Concavity in a coupling for Rydberg atoms with blockade on a triangle with a tail

The bonds ⟨ij⟩ are 1–2, 1–3, 2–3, 3–4. Each atom is 0 or 1 (excited, at energy δ), and bonded atoms are never both excited. Each allowed flip has amplitude −g. Bound the lowest eigenvalue E(δ) over the whole range given, and at its midpoint the ground-state mean O of dH/dδ, which is the number of excited sites.
  (a) g = 1 on site 3, 3 on site 4 and 2 elsewhere; −1 ≤ δ ≤ 3
  (b) g = 2; −6 ≤ δ ≤ −2
  (c) g = 2; 0 ≤ δ ≤ 2

Bounds are rounded outwards (lower ones down, upper ones up). Percentages come from the rounded numbers as printed.

(a) No off-diagonal element is positive, so by Perron–Frobenius some ground state is nonnegative and has every symmetry. Up to the site permutation (1 2), the amplitudes (with their weights) are ψ₁ on 0000 (1), ψ₂ on 1000 (2), ψ₃ on 0010 (1), ψ₄ on 0001 (1), ψ₅ on 1001 (2). The weight w counts the configurations that share an amplitude. H is symmetric for the squared norm Σ wψ², and ⟨H⟩ = Σ wψ(Hψ)/Σ wψ². On the amplitudes, H acts as
  (Hψ)₁ = −4ψ₂ − ψ₃ − 3ψ₄
  (Hψ)₂ = −2ψ₁ + δψ₂ − 3ψ₅
  (Hψ)₃ = −ψ₁ + δψ₃
  (Hψ)₄ = −3ψ₁ + δψ₄ − 4ψ₅
  (Hψ)₅ = −3ψ₂ − 2ψ₄ + 2δψ₅

For any positive ψ, the lowest level is a weighted average of the entry-by-entry ratios Hψ/ψ, as the overlap of ψ with that nonnegative ground state shows. So the least ratio is a lower bound (Barta). Barta's bound at the two ends:
  at δ = −1, ψ = (37, 30, 7, 42, 35) gives Hψ = (−253, −209, −44, −293, −244) and E ≥ −293/42 ≥ −6.98
  at δ = 3, ψ = (43, 18, 7, 26, 11) gives Hψ = (−157, −65, −22, −95, −40) and E ≥ −95/26 ≥ −3.66
A minimum of linear functions is concave, so in between E lies above the chord through these bounds: E ≥ −6.15 + 0.83δ.

The trial state (12, 7, 2, 10, 6) gives
  E ≤ [−720 − 588 − 24 − 600 − 492 + (98 + 4 + 100 + 144)δ]/(144 + 98 + 4 + 100 + 72) = (−2424 + 346δ)/418,
so −5.320 ≤ E(1) ≤ −4.97. The midpoint's ground state is a trial state at both ends, so E(midpoint ± s) ≤ E(midpoint) ± sO. Thus (−3.66 + 4.97)/2 ≤ O ≤ (−4.97 + 6.98)/2, or 0.655 ≤ O ≤ 1.005. Numerically (uncertified) E(1) ≈ −4.972 and O ≈ 0.816, so the range is 43% of |O|.

(b) Now
  (Hψ)₁ = −4ψ₂ − 2ψ₃ − 2ψ₄
  (Hψ)₂ = −2ψ₁ + δψ₂ − 2ψ₅
  (Hψ)₃ = −2ψ₁ + δψ₃
  (Hψ)₄ = −2ψ₁ + δψ₄ − 4ψ₅
  (Hψ)₅ = −2ψ₂ − 2ψ₄ + 2δψ₅

Barta's bound at the two ends:
  at δ = −6, ψ = (7, 12, 2, 22, 39) gives Hψ = (−96, −164, −26, −302, −536) and E ≥ −536/39 ≥ −13.75
  at δ = −2, ψ = (30, 27, 12, 43, 42) gives Hψ = (−218, −198, −84, −314, −308) and E ≥ −22/3 ≥ −7.34
The chord gives E ≥ −4.135 + 1.6025δ.

The trial state (4, 5, 1, 9, 12) gives
  E ≤ [−160 − 320 − 8 − 504 − 672 + (50 + 1 + 81 + 576)δ]/(16 + 50 + 1 + 81 + 288) = (−1664 + 708δ)/436,
so −10.545 ≤ E(−4) ≤ −10.31. The ends then give (−7.34 + 10.31)/2 ≤ O ≤ (−10.31 + 13.75)/2, or 1.485 ≤ O ≤ 1.720. Numerically E(−4) ≈ −10.313 and O ≈ 1.629, so the range is 14% of |O|.

(c) Now
  (Hψ)₁ = −4ψ₂ − 2ψ₃ − 2ψ₄
  (Hψ)₂ = −2ψ₁ + δψ₂ − 2ψ₅
  (Hψ)₃ = −2ψ₁ + δψ₃
  (Hψ)₄ = −2ψ₁ + δψ₄ − 4ψ₅
  (Hψ)₅ = −2ψ₂ − 2ψ₄ + 2δψ₅

Barta's bound at the two ends:
  at δ = 0, ψ = (51, 32, 21, 44, 30) gives Hψ = (−258, −162, −102, −222, −152) and E ≥ −76/15 ≥ −5.07
  at δ = 2, ψ = (53, 24, 19, 29, 14) gives Hψ = (−192, −86, −68, −104, −50) and E ≥ −192/53 ≥ −3.63
The chord gives E ≥ −5.07 + 0.72δ.

The trial state (13, 7, 5, 9, 5) gives
  E ≤ [−728 − 504 − 130 − 414 − 320 + (98 + 25 + 81 + 100)δ]/(169 + 98 + 25 + 81 + 50) = (−2096 + 304δ)/423,
so −4.350 ≤ E(1) ≤ −4.23. The ends then give (−3.63 + 4.23) ≤ O ≤ (−4.23 + 5.07), or 0.600 ≤ O ≤ 0.840. Numerically E(1) ≈ −4.237 and O ≈ 0.716, so the range is 34% of |O|.